Frustrating spins 1 on an offset stack of two triangles

All 6 sites have spin s = 1. H = Σ J Sᵢ·Sⱼ over 9 bonds:
J = 1 on 1–2, 2–3, 2–4, 3–5, 4–5, 5–6
J = x on 1–3, 3–4, 4–6
As x rises from 0, bound the first point x* at which the ground state's total spin changes.

Bounds are rounded outwards (lower ones down, upper ones up), and the intercepts and slopes of the states' lines are rounded up. Percentages come from the printed bounds.

Write H = A + xB. For x ≤ 0, Lieb–Mattis applies to the sublattices {1,3,4,6} and {2,5}, of spins 4×1 = 4 and 2×1 = 2, so S = 2. Let E be the lowest energy with S = 2, and F that of the other 6 sectors. Certified diagonalization (<0.1 s) gives, at x = 0:
S | multiplets | energy ≥ | slope ⟨B⟩ ≤
0 | 15 | −6.395 | 0.812
1 | 36 | −7.185 | 1.861
2 | 40 | −7.884 | 2.883
3 | 29 | −5.610 | 2.846
4 | 15 | −2.584 | 2.822
5 | 5 | 1.267 | 2.867
The one sector left out has energy ≥ 5.999.

Split B into solvable pieces, with S(…) summing spins:
  0.5 S₃·S(1,4) ≥ −0.5×1×(2 + 1) = −1.5; likewise S₄·S(3,6)
  0.5 S₁·S₃ ≥ −0.5×1×(1 + 1) = −1; likewise S₄·S₆
Pairs in several pieces get their full J: 2×0.5 = 1 on 1–3, 3–4 (and pairs equivalent by symmetry). So B ≥ −2×1.5 − 2×1 = −5. By Weyl, F ≥ −7.185 − 5x while E's state at x = 0 gives E ≤ −7.883 + 2.883x, so x* ≥ 0.698/7.883 ≥ 0.0885.

E and F are concave, so they lie above their chords and below their states' lines ⟨A⟩ + x⟨B⟩. The spin holds while one of E's lines is under F's chords, and has changed once one of F's lines is under E's chords. A coarse scan first finds the spin changed at x = 0.5, so start there.
x = 0.5: E ≥ −6.467 with line −7.845 + 2.759x, and F ≥ −6.645 (S = 1) with line −6.68 + 0.074x.
  −7.845 + 2.759x minus F's chord is −0.66 at 0 and 0.1795 at 0.5, so x* ≥ 0.5×0.66/0.8395 ≥ 0.393.
  −6.68 + 0.074x minus E's chord is 1.204 at 0 and −0.176 at 0.5, so x* ≤ 0.5×1.204/1.38 ≤ 0.437.
x = 0.41: E ≥ −6.717 with line −7.862 + 2.797x, and F ≥ −6.667 (S = 1) with line −6.848 + 0.443x.
  [0, 0.41] is safe: at worst, at 0.41, −6.715 < −6.667.
  −7.862 + 2.797x minus F's chord is −0.04823 at 0.41 and 0.1815 at 0.5, so x* ≥ 0.41 + 0.09×0.04823/0.22973 ≥ 0.4288.
  −6.848 + 0.443x minus E's chord is 0.05063 at 0.41 and −0.1595 at 0.5, so x* ≤ 0.41 + 0.09×0.05063/0.21013 ≤ 0.4317.
x = 0.433: E ≥ −6.652 with line −7.8592 + 2.7883x, and F ≥ −6.6579 (S = 1) with line −6.8065 + 0.3434x.
  −7.8592 + 2.7883x minus F's chord is −0.048997 at 0.41 and 0.0060339 at 0.433, so x* ≥ 0.41 + 0.023×0.048997/0.0550309 ≥ 0.4304.
  −6.8065 + 0.3434x minus E's chord is 0.051294 at 0.41 and −0.0058078 at 0.433, so x* ≤ 0.41 + 0.023×0.051294/0.0571018 ≤ 0.4307.

So 0.4304 ≤ x* ≤ 0.4307. The width is 0.070% of the lower end, and Weyl's bound reached 21% of that end. To first order in x, S = 1 would cross at (−7.185 + 7.884)/(2.883 − 1.861) ≈ 0.684. Classical spins start to cant near 0.423. Further diagonalization finds a ground state with S = 1 at x = 0.432 and 0.5; S = 0 at x = 1, 1.5, 2, 3, 5 and 10.